Local-energy lower bounds in the M = 0⁺ sector of charges −2, −1, +4 with masses 1, 1, 6 in a plane

Particles 1, 2 and 3 have charges −2, −1, +4 and masses 1, 1, 6, and move in a continuous plane, with 1/r potentials. With ħ = 1,
H = p₁²/2 + p₂²/2 + p₃²/12 − 8/r₁ − 4/r₂ + 2/r₁₂,
where r₁ and r₂ are measured from particle 3 and p₃ = −p₁ − p₂.
The M = 0⁺ sector has angular momentum 0 and even parity under reflection. Its continuum starts at E∞ = −768/7, the 1s energy of the pair (1, 3), whose reduced mass is 6/7. Bound the bottom E₁ of its spectrum from below without knowing any higher level, with gaps relative to the binding energy B = E∞ − E₁.

Bounds and the final range are rounded outwards (lower ends down, upper ends up). Gaps come from the printed numbers.

Barta's inequality. Take φ = exp(−S), which needn't be normalizable. Writing ψ = φf gives ⟨H⟩ = ∫ |φ|² Σᵢ|∇ᵢf|²/(2mᵢ) + ⟨Hφ/φ⟩, so E₁ is at least the infimum of the local energy Hφ/φ = V + Σᵢ(ΔᵢS − |∇ᵢS|²)/(2mᵢ). The poles of the potential V cancel if S's slope in each distance is exactly that pair's reduced mass times its attraction, divided by ½ (in a plane), here (6/7) × 8/0.5, (6/7) × 4/0.5 and −0.5 × 2/0.5. That gives S₀ = (96/7)r₁ + (48/7)r₂ − 2r₁₂ and, with θᵢ the angle at particle i,
Hφ/φ = −988/7 + (192/7) cos θ₁ + (96/7) cos θ₂ − (768/49) cos θ₃.
This is least on a straight line, since a stationary triangle would need all three cosines' coefficients to share a strict sign. With particle 1, 2 or 3 in the middle it is −8356/49, −7012/49 or −4132/49, so E₁ ≥ −8356/49. Dropping the repulsion and p₃² gives −160, which is better. From above, 140 Hylleraas terms give E₁ ≤ −118.967, which sets the scale B ≈ 9.253.

Cubic corrections. Take S = S₀ + P/(ℓ² + r₁² + r₂²) with ℓ = 0.1, where the cubic P leaves those slopes unchanged wherever two particles meet. Hφ/φ is concave in P, so the best P solves a convex problem. Its terms were dropped one at a time, always the one least missed on a sample of triangles. The table admits them in the reverse order, and gives the best bound so far:
term added | E₁ ≥ | gap/B
r₂(r₁² − r₁₂²) | −8356/49 | 5.6
r₁₂² | −157.4 | 4.2
r₁³ | −143.8 | 2.7
[r₁r₂(r₁ + r₂ − r₁₂) + r₁₂(r₁² + r₂²)/2] | −141.8 | 2.5
r₁(r₂² − r₁₂²) | −141.1 | 2.4
r₂³ | −140.7 | 2.3
r₁₂³ | −136.8 | 1.9
r₁² | −135.8 | 1.8
r₂² | −134.8 | 1.7
r₁₂(r₁² − r₂²) | −134.8 | 1.7
With all the terms, ℓ = 0.02 gives −141.4, ℓ = 0.05 gives −137.3, ℓ = 0.3 gives −135.9 and ℓ = 0.6 gives −141.7.

Certificates. Clearing denominators turns Hφ/φ − E into a polynomial of degree 11, and its Bernstein coefficients are checked to be nonnegative on boxes of size and shape that cover all triangles, however large. With P's coefficients rounded, which can cost a little,
P = 0.14r₁₂² − 1.4r₂(r₁² − r₁₂²) proves E₁ ≥ −157.5;
P = 0.12r₁₂² − 1.3r₁³ − 0.97r₂(r₁² − r₁₂²) proves E₁ ≥ −144;
P = 0.0842r₁² + 0.0764r₁₂² − 2.82r₁³ − 1.2r₂³ − 0.762r₁₂³ − 1.48r₁(r₂² − r₁₂²) − 1.84r₂(r₁² − r₁₂²) + 1.96[r₁r₂(r₁ + r₂ − r₁₂) + r₁₂(r₁² + r₂²)/2] proves E₁ ≥ −135.8. On a few triangles, the local energy of S₀ compares as follows with that for the last P, whose three parts use the unrounded slopes:
r₁, r₂, r₁₂ | Hφ/φ for S₀ | S's three slopes | V | terms linear in S | quadratic term | Hφ/φ
0.03, 0.06, 0.06 | −126 | 13.7, 6.49, −0.593 | −300 | 317 | −132 | −115
0.03, 0.15, 0.12 | −171 | 13.7, 5.56, 0.288 | −276.7 | 290.5 | −137.3 | −123.5
0.03, 0.15, 0.18 | −84 | 13.8, 5.67, 0.482 | −282 | 287 | −126 | −121
0.06, 0.03, 0.03 | −143 | 12.6, 6.80, −1.17 | −200 | 217 | −129 | −112
0.06, 0.3, 0.3 | −127 | 13.6, 5.13, 0.713 | −140 | 140 | −129 | −129
0.09, 0.12, 0.15 | −114 | 12.3, 6.13, 0.417 | −109 | 96 | −116 | −129
0.15, 0.06, 0.12 | −130 | 10.9, 7.14, 0.0258 | −103 | 112 | −107 | −98
0.18, 0.24, 0.3 | −114 | 11.7, 5.97, 0.684 | −54.44 | 43.55 | −108.80 | −119.69

What holds the cubic bound down at ℓ = 0.1. The dual optimum (uncertified) is a distribution over the triangles where Hφ/φ is least. Each row merges nearby triangles and shows the heaviest:
weight | r₁, r₂, r₁₂
45% | 0.067, 0.126, 0.172
17% | infinitely large, as 1.00 : 1.00 : ≈ 0 (flat)
14% | 0.0417, 0.0417, ≈ 0 (flat)
13% | infinitely large, as ≈ 0 : 1.00 : 1.00 (flat)
7% | ≈ 0, 0.145, 0.145 (flat)
4% | 0.0705, ≈ 0, 0.0705 (flat)
< 1% | all others

Higher degrees. Take S = S₀ + P/(ℓ² + r₁² + r₂²)ⁿ, with P of degree 2n + 1 and ℓ from a coarse scan:
n | coefficients | ℓ | E₁ ≥ | gap/B | seconds
1 | 10 | 0.1 | −134.8 | 1.7 | 1
2 | 40 | 0.1 | −121.53 | 0.28 | 5
3 | 98 | 0.1 | −119.525 | 0.060 | 30
So −119.525 ≤ E₁ ≤ −118.967. The binding energy lies between 9.252 and 9.811.